Temple–Kato bounds from the top down for a hindered plane rotor

(a) A plane rotor has H = −d²/dθ² + V with V = −cos 2θ + (1/20) cos 4θ, on 2π-periodic functions and in units of its rotational constant. E₀ < E₁ < … are its levels among states even in θ. Starting from a crude lower bound on E₂, enclose E₁ and then E₀.
(b) As in (a), with V = −cos 2θ + (1/10) cos 4θ.

Bounds are rounded outwards (lower ones down, upper ones up), and energy variances are rounded up. Gaps and percentages come from the rounded numbers as printed.

(a) With c = cos θ ∈ [−1, 1], V = 2c⁴/5 − 12c²/5 + 21/20.

Without V, level n is n². Since
  V + 19/20 = 2c⁴/5 − 12c²/5 + 2 = (1 − c²)(2 − 2c²/5) ≥ 0
min–max gives E₂ ≥ 4 − 19/20 = 61/20 > 3.

Write η for a state's mean energy and σ² for its variance. For χ = c + 4c³/15, Hχ = 8c⁷/75 − 6c⁵/25 + 7c³/25 + 9c/20. Averaging over the normalized measure, ⟨cⁿ⁺²⟩/⟨cⁿ⟩ = (n + 1)/(n + 2) and odd moments vanish, so ⟨c²⟩ = 1/2, ⟨c⁴⟩ = 3/8, ⟨c⁶⟩ = 5/16, ⟨c⁸⟩ = 35/128, ⟨c¹⁰⟩ = 63/256, ⟨c¹²⟩ = 231/1024 and ⟨c¹⁴⟩ = 429/2048. Then
  ‖χ‖² = ⟨16c⁶/225 + 8c⁴/15 + c²⟩ = 1/45 + 1/5 + 1/2 = 13/18
  (χ, Hχ) = ⟨32c¹⁰/1125 + 16c⁸/375 − 62c⁶/375 + 2c⁴/5 + 9c²/20⟩ = 7/1000 + 7/600 − 31/600 + 3/20 + 9/40 = 171/500
  ‖Hχ‖² = ⟨64c¹⁴/5625 − 32c¹²/625 + 44c¹⁰/375 − 24c⁸/625 − 86c⁶/625 + 63c⁴/250 + 81c²/400⟩ = 143/60000 − 231/20000 + 231/8000 − 21/2000 − 43/1000 + 189/2000 + 81/800 = 3887/24000
so η₁ = (171/500)/(13/18) = 1539/3250 and σ₁² = (3887/24000)/(13/18) − (1539/3250)² < 0.0000114. As (H − E₁)(H − 3) ≥ 0, E₁ ≥ 1539/3250 − 0.0000114/(3 − 1539/3250) > 0.4735339.

Now E₁ ≥ 9/20 serves in Temple's inequality for the lowest level. For ψ = 1 + 2c²/3, Hψ = 4c⁶/15 − 6c⁴/5 + 29c²/30 − 17/60. With the same moments,
  ‖ψ‖² = ⟨4c⁴/9 + 4c²/3 + 1⟩ = 1/6 + 2/3 + 1 = 11/6
  (ψ, Hψ) = ⟨8c⁸/45 − 8c⁶/15 − 5c⁴/9 + 7c²/9 − 17/60⟩ = 7/144 − 1/6 − 5/24 + 7/18 − 17/60 = −53/240
  ‖Hψ‖² = ⟨16c¹²/225 − 16c¹⁰/25 + 88c⁸/45 − 556c⁶/225 + 1453c⁴/900 − 493c²/900 + 289/3600⟩ = 77/4800 − 63/400 + 77/144 − 139/180 + 1453/2400 − 493/1800 + 289/3600 = 473/14400
so η = (−53/240)/(11/6) = −53/440 and σ² = (473/14400)/(11/6) − (53/440)² < 0.00341. Thus E₀ ≥ −53/440 − 0.00341/(9/20 + 53/440) > −0.1264323.

Since E₀ ≤ −53/440, also (H + 53/440)(H − E₁) ≥ 0, and χ gives Kato's E₁ ≤ 1539/3250 + 0.0000114/(1539/3250 + 53/440) < 0.4735577.

So −0.1264323 ≤ E₀ ≤ −0.1204545, a gap of 0.72% of the zero-point energy (0.829). Numerically (uncertified) E₀ ≈ −0.12076054. On the same scale the lower bound misses it by 0.68%, and the upper by 0.037%. The interval 0.4735339 ≤ E₁ ≤ 0.4735577, around the numerical 0.47353789, is 0.0040% of the numerical spacing.

(b) With c = cos θ ∈ [−1, 1], V = 4c⁴/5 − 14c²/5 + 11/10.

Without V, level n is n². Since
  V + 9/10 = 4c⁴/5 − 14c²/5 + 2 = (1 − c²)(2 − 4c²/5) ≥ 0
min–max gives E₂ ≥ 4 − 9/10 = 31/10.

For χ = c + c³/4, Hχ = c⁷/5 + c⁵/10 − 11c³/40 + 3c/5. Averaging over the normalized measure, ⟨cⁿ⁺²⟩/⟨cⁿ⟩ = (n + 1)/(n + 2) and odd moments vanish, so ⟨c²⟩ = 1/2, ⟨c⁴⟩ = 3/8, ⟨c⁶⟩ = 5/16, ⟨c⁸⟩ = 35/128, ⟨c¹⁰⟩ = 63/256, ⟨c¹²⟩ = 231/1024 and ⟨c¹⁴⟩ = 429/2048. Then
  ‖χ‖² = ⟨c⁶/16 + c⁴/2 + c²⟩ = 5/256 + 3/16 + 1/2 = 181/256
  (χ, Hχ) = ⟨c¹⁰/20 + 9c⁸/40 + c⁶/32 − c⁴/8 + 3c²/5⟩ = 63/5120 + 63/1024 + 5/512 − 3/64 + 3/10 = 431/1280
  ‖Hχ‖² = ⟨c¹⁴/25 + c¹²/25 − c¹⁰/10 + 37c⁸/200 + 313c⁶/1600 − 33c⁴/100 + 9c²/25⟩ = 429/51200 + 231/25600 − 63/2560 + 259/5120 + 313/5120 − 99/800 + 9/50 = 8231/51200
so η₁ = (431/1280)/(181/256) = 431/905 and σ₁² = (8231/51200)/(181/256) − (431/905)² < 0.000569. As (H − E₁)(H − 31/10) ≥ 0, E₁ ≥ 431/905 − 0.000569/(31/10 − 431/905) > 0.47602.

Now E₁ ≥ 7/15 serves in Temple's inequality for the lowest level. For ψ = 1 + 5c²/8, Hψ = c⁶/2 − 19c⁴/20 + 31c²/80 − 3/20. With the same moments,
  ‖ψ‖² = ⟨25c⁴/64 + 5c²/4 + 1⟩ = 75/512 + 5/8 + 1 = 907/512
  (ψ, Hψ) = ⟨5c⁸/16 − 3c⁶/32 − 453c⁴/640 + 47c²/160 − 3/20⟩ = 175/2048 − 15/512 − 1359/5120 + 47/320 − 3/20 = −435/2048
  ‖Hψ‖² = ⟨c¹²/4 − 19c¹⁰/20 + 129c⁸/100 − 709c⁶/800 + 557c⁴/1280 − 93c²/800 + 9/400⟩ = 231/4096 − 1197/5120 + 903/2560 − 709/2560 + 1671/10240 − 93/1600 + 9/400 = 2657/102400
so η = (−435/2048)/(907/512) = −435/3628 and σ² = (2657/102400)/(907/512) − (435/3628)² < 0.000271. Thus E₀ ≥ −435/3628 − 0.000271/(7/15 + 435/3628) > −0.12037.

Since E₀ ≤ −435/3628, also (H + 435/3628)(H − E₁) ≥ 0, and χ gives Kato's E₁ ≤ 431/905 + 0.000569/(431/905 + 435/3628) < 0.47720.

So −0.12037 ≤ E₀ ≤ −0.11990, a gap of 0.060% of the zero-point energy (0.780). Numerically (uncertified) E₀ ≈ −0.119920. On the same scale the lower bound misses it by 0.058%, and the upper by 0.0026%. The interval 0.47602 ≤ E₁ ≤ 0.47720, around the numerical 0.476220, is 0.20% of the numerical spacing.